The best order of 7 unequal ions in a linear harmonic trap

7 classical particles move on the x axis: 5 of kind A (charge q = 1, trap energy 0.5x² − 0.5x), 1 of kind B (charge q = 1, trap energy 0.5x² − 0.2x) and 1 of kind C (charge q = 4, trap energy 2x² − 0.8x). A pair at distance r adds qq′/r. Find the order in the ground state, and enclose its energy E₀.

Bounds, including the cost of other orders, are rounded outwards (lower ones down, upper ones up), and the closest rival's energy down and its slack up. Percentages come from the printed bounds.

In a fixed order each pair energy is convex in x′ − x, so it lies above its tangent at trial positions, a constant force qq′/r². The particles then decouple. With G the net force on one from the others and the linear term, minimizing kx²/2 − Gx, where k = q, gives E ≥ E_trial − Σ (kx − G)²/(2k) for that whole order. Take BCAAAAA at −2.17, −0.74, 0.39, 1.04, 1.68, 2.36, 3.16. For each later particle, a row gives the distance, the pair energy and the force on that particle.
B₁ | 1.43, 2.7972, 1.9561 | 2.56, 0.39063, 0.1526 | 3.21, 0.31153, 0.097 | 3.85, 0.25974, 0.0675 | 4.53, 0.22075, 0.0487 | 5.33, 0.18762, 0.0352
C₂ | 1.13, 3.53982, 3.1326 | 1.78, 2.24719, 1.2625 | 2.42, 1.65289, 0.683 | 3.1, 1.29032, 0.4162 | 3.9, 1.02564, 0.263
A₃ | 0.65, 1.53846, 2.3669 | 1.29, 0.77519, 0.6009 | 1.97, 0.50761, 0.2577 | 2.77, 0.36101, 0.1303
A₄ | 0.64, 1.5625, 2.4414 | 1.32, 0.75758, 0.5739 | 2.12, 0.4717, 0.2225
A₅ | 0.68, 1.47059, 2.1626 | 1.48, 0.67568, 0.4565
A₆ | 0.8, 1.25, 1.5625
particle | G | kx | slack
B₁ | −2.1571 | −2.17 | 8.3×10⁻⁵
C₂ | −3.0012 | −2.96 | 0.00021
A₃ | 0.4294 | 0.39 | 0.00078
A₄ | 0.9886 | 1.04 | 0.0013
A₅ | 1.6737 | 1.68 | 2.0×10⁻⁵
A₆ | 2.3966 | 2.36 | 0.00067
A₇ | 3.17 | 3.16 | 5.0×10⁻⁵
The rows' pair energies sum to 4.16747 + 9.75586 + 3.18227 + 2.79178 + 2.14627 + 1.25, and the trap adds 9.96630. The minimum for BCAAAAA is therefore in [33.2568, 33.2600].

trial for BCAAAAA | lower | upper | gap/E₀
equal spacing 0.9 from −1.9, matched to the equilibrium | 18 | 36 | 54%
equilibrium rounded to 0.1 | 32.63 | 33.31 | 2.0%
equilibrium rounded to 0.01 | 33.2568 | 33.2600 | 0.0096%
equilibrium rounded to 0.001 | 33.259687 | 33.259723 | 0.00011%

The closest rival, BACAAAA, taken at −2.28, −1.4, −0.2, 0.94, 1.61, 2.31, 3.12, has the unbalanced forces 0.02, −0.001, 0.006, −0.054, 0.036, −0.006, −0.001, so it can't go below its energy less its slack, 33.395 − 0.003 = 33.392. Certifying all 42 orders at their equilibria, in interval arithmetic, took 0.07 s. The table has the lowest 14 and the highest two.
rank | order | spacings | E, at least
1 | BCAAAAA | 1.43, 1.13, 0.65, 0.64, 0.68, 0.80 | 33.259720
2 | BACAAAA | 0.88, 1.20, 1.14, 0.67, 0.70, 0.81 | 33.395
3 | ABCAAAA | 0.81, 1.21, 1.14, 0.67, 0.70, 0.81 | 33.649
4 | BAACAAA | 0.84, 0.71, 1.10, 1.17, 0.73, 0.83 | 33.855
5 | ACBAAAA | 1.36, 1.10, 0.66, 0.65, 0.69, 0.80 | 34.012
6 | CBAAAAA | 1.13, 0.65, 0.62, 0.63, 0.68, 0.79 | 34.068
7 | ABACAAA | 0.79, 0.72, 1.11, 1.17, 0.73, 0.83 | 34.099
8 | ACABAAA | 1.36, 1.11, 0.63, 0.65, 0.69, 0.80 | 34.205
9 | CABAAAA | 1.14, 0.62, 0.62, 0.63, 0.68, 0.79 | 34.259
10 | AABCAAA | 0.80, 0.69, 1.12, 1.18, 0.73, 0.83 | 34.31
11 | AACBAAA | 0.83, 1.17, 1.11, 0.69, 0.70, 0.81 | 34.34
12 | ACAABAA | 1.36, 1.12, 0.64, 0.63, 0.69, 0.80 | 34.39
13 | CAABAAA | 1.14, 0.63, 0.60, 0.64, 0.68, 0.80 | 34.44
14 | AACABAA | 0.83, 1.18, 1.12, 0.66, 0.71, 0.81 | 34.54
41 | AAAABAC | 0.77, 0.65, 0.60, 0.58, 0.61, 1.06 | 38.04
42 | AAAAABC | 0.77, 0.65, 0.60, 0.58, 0.59, 1.06 | 38.22
The first equilibrium's energy is at most 33.259721. So 33.259720 ≤ E₀ ≤ 33.259721, and the ground state is BCAAAAA. Any other order costs at least 0.13 more, about 0.39% of E₀.